Three spin-½ fermions in a row of four wells, in one dimension

Three spin-½ fermions (ħ = m = 1) move in the continuum on the whole line, in the potential v(x) = −6.5/cosh²(x + 3.75) − 6/cosh²(x + 1.25) − 6.5/cosh²(x − 1.25) − 6/cosh²(x − 3.75). They have the softened dipolar repulsion w(r) = 0.5/(r² + 0.5625)^(3/2). E is the lowest doublet, and E′ the lowest quartet.

Bounds, including those on v, orbital energies and Onsager's cost, are rounded outwards (lower ones down, upper ones up). Gaps come from the printed numbers.

Cutting the line at ±7 with Neumann conditions can only lower E, and v ≥ −0.040 outside. With one, two or three particles out there, their repulsion dropped and the rest bounded as below, the energy is at least −10.624 − 0.040 = −10.664, −5.420 − 2 × 0.040 = −5.500 or −3 × 0.040 = −0.120. So a lower bound for |x| < 7 holds on the whole line, up to −10.664.

Inside the cuts, orbitals 1 to 4 have energies of at least −5.420, −5.211, −4.981, −4.774. Dropping w gives E ≥ −2 × 5.420 − 5.211 = −16.051.

Onsager: w is positive definite, so the three particles with countercharges 0.6, 0.5, 0.8 and 0.2 at −3.75, −1.25, 1.25 and 3.75 have energy ≥ 0, self-terms included. In place of their repulsion, v gains 0.6w(|x + 3.75|) + 0.5w(|x + 1.25|) + 0.8w(|x − 1.25|) + 0.2w(|x − 3.75|), at a cost of ½(3 + 0.6² + 0.5² + 0.8² + 0.2²)w(0) + 0.86w(2.5) + 0.58w(5) + 0.12w(7.5) ≤ 2.569. The new levels inside the cuts give E ≥ −2 × 4.776 − 4.692 − 2.569 = −16.813, worse than dropping w.

A preliminary trial state gives E ≤ −15.58. Bazley's inequality w ≥ P[P(w + c)⁻¹P]⁻¹P − c holds for any projection P and shift c > 0. If P keeps the orbital products with energy under the cutoff −15.58 + 3c, all others stay at or above −15.58, and a finite matrix gives the bound. Projected singly, the pairs in the orbitals (1,1,2), even or odd under exchange, would trade means for harmonic means:
pair | number | ⟨w⟩ | 1/⟨1/(w + 0.1)⟩ − 0.1
(1,1) even | 1 | 0.653 | 0.367
(1,2) odd | 1.5 | 0.0194 − 0.0097 ≈ 0.0097 | 0.0078
(1,2) even | 0.5 | 0.0194 + 0.0097 ≈ 0.0291 | 0.0101
First order is about −16.051 + 0.653 + 1.5 × 0.0097 + 0.5 × 0.0291 ≈ −15.369. The cutoff −15.28 keeps ten doublets and gives −15.641. The best trial state's main configurations in the first eight orbitals have these uncertified weights.
orbitals | energy | in that matrix's lowest state | in the best trial state
(1,2,3) | −5.420 − 5.211 − 4.981 = −15.612 | 0.2215 | 0.3663
(1,1,2) | −2 × 5.420 − 5.211 = −16.051 | 0.6284 | 0.3517
(1,2,2) | −5.420 − 2 × 5.211 = −15.842 | 0.0838 | 0.1717
(1,3,3) | −5.420 − 2 × 4.981 = −15.382 | 0.0171 | 0.0426
(1,2,4) | −5.420 − 5.211 − 4.774 = −15.405 | 0.0314 | 0.0362
(1,1,3) | −2 × 5.420 − 4.981 = −15.821 | 0.0165 | 0.0144
(2,3,3) | −5.211 − 2 × 4.981 = −15.173 | left out | 0.0108
all others | – | 0.0013 | 0.0063

Rayleigh–Ritz with walls at ±7 gives upper bounds, and gaps are relative to w's effect, 0.469.
c | cutoff | Neumann states | lower | upper | gap | time
0.1 | −15.28 | 10 | −15.641 | −15.562 | 17% | 50 ms
0.7 | −13.48 | 33 | −15.597 | −15.577 | 4.3% | 50 ms
1.5 | −11.08 | 116 | −15.5856 | −15.5806 | 1.1% | 70 ms
3 | −6.58 | 524 | −15.58252 | −15.58161 | 0.19% | 0.15 s
5 | −0.58 | 1591 | −15.58199 | −15.58179 | 0.043% | 1.4 s
So −15.58199 ≤ E ≤ −15.58179. The trial state has ⟨Σw⟩ ≈ 0.197 and largest natural occupations 1.651, 1.004, 0.339, 0.005, with 1.00, 0.82, 1.11 and 0.07 particles nearest to x = −3.75, −1.25, 1.25 and 3.75.

The same method encloses the other state.
state | bound without w (inside the cuts) | main orbitals and weight | lower | upper | minus E
lowest quartet | −15.612 | (1,2,3), over 99% | −15.513267 | −15.513254 | [0.068523, 0.068736]

Other repulsions give:
w | E | E′ − E
0.05/(r² + 0.5625)^(3/2) | [−15.98157, −15.98148] | [0.38106, 0.38116]
0.125/(r² + 0.5625)^(3/2) | [−15.88553, −15.88509] | [0.29945, 0.29991]
0.25/(r² + 0.5625)^(3/2) | [−15.7452, −15.7439] | [0.18266, 0.18399]
0.75/(r² + 0.5625)^(3/2) | [−15.50552, −15.50500] | [0.03861, 0.03919]